The saturation field of a spin-½ Heisenberg strip with two sites, three triangles and one square per cell

Each cell n ∈ ℤ has spins aₙ and bₙ of length ½ (ħ = 1), and

H = H₀ − h Sᶻ_total, with H₀ = Σₙ [1.5 (aₙ·bₙ + bₙ·aₙ₊₁) − aₙ·aₙ₊₁ − aₙ·bₙ₊₁ − bₙ·aₙ₊₂].

Bracket h_sat, the least h at which the polarized state is a ground state.

Bounds are rounded outwards (lower ones down, upper ones up), but values after ≈ are rounded to the nearest. Excesses come from the printed numbers.

The polarized state has ⟨H₀⟩ = 2 × 1.5 × 1/4 − 3 × 1/4 = 0 per cell. A magnon (one spin lowered by a step) of momentum k costs an eigenvalue of h + T, where the Hermitian matrix T has

T_aa = 0.5 − cos k, T_bb = −0.5, T_ab = 0.75 + 0.75 e^(−ik) − 0.5 e^(ik) − 0.5 e^(−2ik).

With u = cos k, det(h + T) = h² − uh − 2u³ + 3u² + 2.375u − 3.375. This is h(h − 1) at k = 0 and (h − 0.5)(h + 1.5) at k = π. Over all k, the largest root in h occurs at k ≈ 0.526π. Below it a magnon lowers the energy, so h_sat ≥ h₁ ≈ 1.843186.

For each spin let ν = ½ − Sᶻ and β = S⁺. Then, summing the quadratic form over sites, H = const + β†(h + T)β + V, with

V = Σₙ [1.5 [ν(aₙ)ν(bₙ) + ν(bₙ)ν(aₙ₊₁)] − ν(aₙ)ν(aₙ₊₁) − ν(aₙ)ν(bₙ₊₁) − ν(bₙ)ν(aₙ₊₂)].

Magnons attract through ν(aₙ)ν(aₙ₊₁), ν(aₙ)ν(bₙ₊₁) and ν(bₙ)ν(aₙ₊₂), so h₁ might not suffice.

From above, H is the sum of the translates of

K = (3/4) (a₂·b₂ + a₃·b₃ + b₁·a₂ + b₂·a₃) − a₂·a₃ − a₂·b₃ − b₁·a₃ − h[(1/2) (aᶻ₂ + aᶻ₃) + (1/3) (bᶻ₁ + bᶻ₂ + bᶻ₃)],

whose polarized state lies below all its states with 1, 2, 3 and 4 magnons beyond h ≈ 2.948, 1.868, 1.257 and 0.675 respectively (no larger number needs more than the highest of these), so h_sat ≤ 2.948. Longer runs of sites in the order a₁, b₁, a₂, …, and added terms that cancel between translates, give these upper bounds:

best cluster tried of each length | equal shares | best terms added | excess over 1.84318 | time
b₁…b₃ | 2.948 | 1.877 | 1.8% | 0.04 s
a₁…b₃ | 2.450 | 1.854 | 0.59% | 0.06 s
b₁…b₄ | 2.421 | 1.84348 | 0.016% | 0.07 s
a₁…b₄ | 2.376 | 1.84319 | 0.00054% | 0.2 s

So 1.84318 ≤ h_sat ≤ 1.84319, which is within 0.00001 of h₁. The upper bound comes from the row a₁…b₄, by a separate certificate that is not printed.

With coupling g on aₙ·aₙ₊₁ + aₙ·bₙ₊₁ + bₙ·aₙ₊₂, and 2, 3 and 4 magnons kept within spans of only 32, 16 and 10 sites, which can understate or hide their binding:

g | h₁ | reached at | from 2 to 4 magnons | best upper bound on a₁…b₄
−0.25 | 2.5060 | k ≈ 0.199π | 2.5101 (N = 2) | 2.5201
−0.5 | 2.2089 | k ≈ 0.427π | 2.2120 (N = 2) | 2.2335
−1.5 | (−19 + 13√13)/18 ≈ 1.5485 | k ≈ 0.560π | not needed | 1.5485
−2 | 1.2760 | k ≈ 0.578π | not needed | 1.2761
−3 | 0.7565 | k ≈ 0.596π | not needed | 0.7565